A particle on a graph of five sites and eight bonds with four leads

A particle hops with amplitude −1 along the bonds 1–2, 1–3, 2–3, 2–4, 2–5, 3–4, 3–5, 4–5, and along semi-infinite chains: one at site 1, one at site 2 and two at site 5. The graph's sites have energies ε, and the chains' sites 0. Is the bottom of the spectrum, E₀, a bound state below the band edge −2?
  (a) ε = (0, 0, 0, 1, 2)
  (b) ε = (−1, −1, 0, 1, −1)
  (c) ε = (0, 0, 0, 0, 1)
  (d) ε = (2, 1, 2, 0, 0)

Bounds are rounded outwards (lower ones down, upper ones up). Percentages come from the rounded numbers as printed.

(a) No hopping is positive, so for any positive ψ, H minus the ratios Hψ/ψ is a sum of squares. The least ratio is therefore a lower bound, even if ψ is not normalizable. Let ψ change by a factor x with each step out along a chain, where the ratio is then −x − 1/x. With x = 4/11 and ψ = (18, 26, 24, 16, 15), Hψ on the graph is
  −26 − 24 − 72/11 = −622/11, −18 − 24 − 16 − 15 − 104/11 = −907/11, −18 − 26 − 16 − 15 = −75, 16 − 26 − 24 − 15 = −49, 30 − 26 − 24 − 16 − 120/11 = −516/11
The least ratio is −907/286 there and −137/44 outside, so E₀ ≥ −907/286 ≥ −3.1714.

For an upper bound, take x = 1/3 and ψ = (6, 9, 8, 5, 5). A chain at site i has the amplitudes ψᵢx, ψᵢx², …, which add ψᵢ²x²/(1 − x²) to the squared norm and −2ψᵢ²x/(1 − x²) to the energy. Over the chains Σψᵢ² = 167, so ⟨H⟩ = [−2(54 + 48 + 72 + 45 + 45 + 40 + 40 + 25) + 25 + 50 − 167·(3/4)]/[231 + 167·(1/8)] = −6306/2015 ≤ −3.1295. As that is below −2, the particle binds.

Hence −3.1714 ≤ E₀ ≤ −3.1295, a gap of 3.7% of the trial state's binding energy (3.1295 − 2 = 1.1295). Numerically (uncertified) E₀ ≈ −3.1334, so the lower bound has 91% of the slack.

(b) With x = 3/11 and ψ = (17, 27, 20, 14, 24), Hψ is
  −17 − 27 − 20 − 51/11 = −755/11, −27 − 17 − 20 − 14 − 24 − 81/11 = −1203/11, −17 − 27 − 14 − 24 = −82, 14 − 27 − 20 − 24 = −57, −24 − 27 − 20 − 14 − 144/11 = −1079/11
The least ratio is −41/10 there and −130/33 outside, so E₀ ≥ −41/10 = −4.1.

For an upper bound, take x = 1/4 and ψ = (5, 8, 6, 4, 7). Over the chains Σψᵢ² = 187, so ⟨H⟩ = [−2(40 + 30 + 48 + 32 + 56 + 24 + 42 + 28) − 25 − 64 + 16 − 49 − 187·(8/15)]/[190 + 187·(1/15)] ≤ −4.0586. As that is below −2, the particle binds.

Hence −4.1 ≤ E₀ ≤ −4.0586, a gap of 2.0% of the trial state's binding energy (4.0586 − 2 = 2.0586). Numerically E₀ ≈ −4.0602, so the lower bound has 96% of the slack.

(c) With x = 1/3 and ψ = (17, 27, 25, 21, 20), Hψ is
  −27 − 25 − 17/3 = −173/3, −17 − 25 − 21 − 20 − 9 = −92, −17 − 27 − 21 − 20 = −85, −27 − 25 − 20 = −72, 20 − 27 − 25 − 21 − 40/3 = −199/3
The least ratio is −24/7 there and −10/3 outside, so E₀ ≥ −24/7 ≥ −3.4286.

For an upper bound, take x = 1/3 and ψ = (5, 8, 7, 6, 6). Over the chains Σψᵢ² = 161, so ⟨H⟩ = [−2(40 + 35 + 56 + 48 + 48 + 42 + 42 + 36) + 36 − 161·(3/4)]/[210 + 161·(1/8)] = −890/263 ≤ −3.3840. As that is below −2, the particle binds.

Hence −3.4286 ≤ E₀ ≤ −3.3840, a gap of 3.2% of the trial state's binding energy (3.384 − 2 = 1.384). Numerically E₀ ≈ −3.3883, so the lower bound has 90% of the slack.

(d) With x = 2/5 and ψ = (9, 22, 17, 23, 29), Hψ is
  18 − 22 − 17 − 18/5 = −123/5, 22 − 9 − 17 − 23 − 29 − 44/5 = −324/5, 34 − 9 − 22 − 23 − 29 = −49, −22 − 17 − 29 = −68, −22 − 17 − 23 − 116/5 = −426/5
The least ratio is −68/23 there and −29/10 outside, so E₀ ≥ −68/23 ≥ −2.9566.

For an upper bound, take x = 2/5 and ψ = (3, 7, 5, 7, 9). Over the chains Σψᵢ² = 220, so ⟨H⟩ = [−2(21 + 15 + 35 + 49 + 63 + 35 + 45 + 63) + 18 + 49 + 50 − 220·(20/21)]/[213 + 220·(4/21)] = −295/101 ≤ −2.9207. As that is below −2, the particle binds.

Hence −2.9566 ≤ E₀ ≤ −2.9207, a gap of 3.9% of the trial state's binding energy (2.9207 − 2 = 0.9207). Numerically E₀ ≈ −2.9250, so the lower bound has 88% of the slack.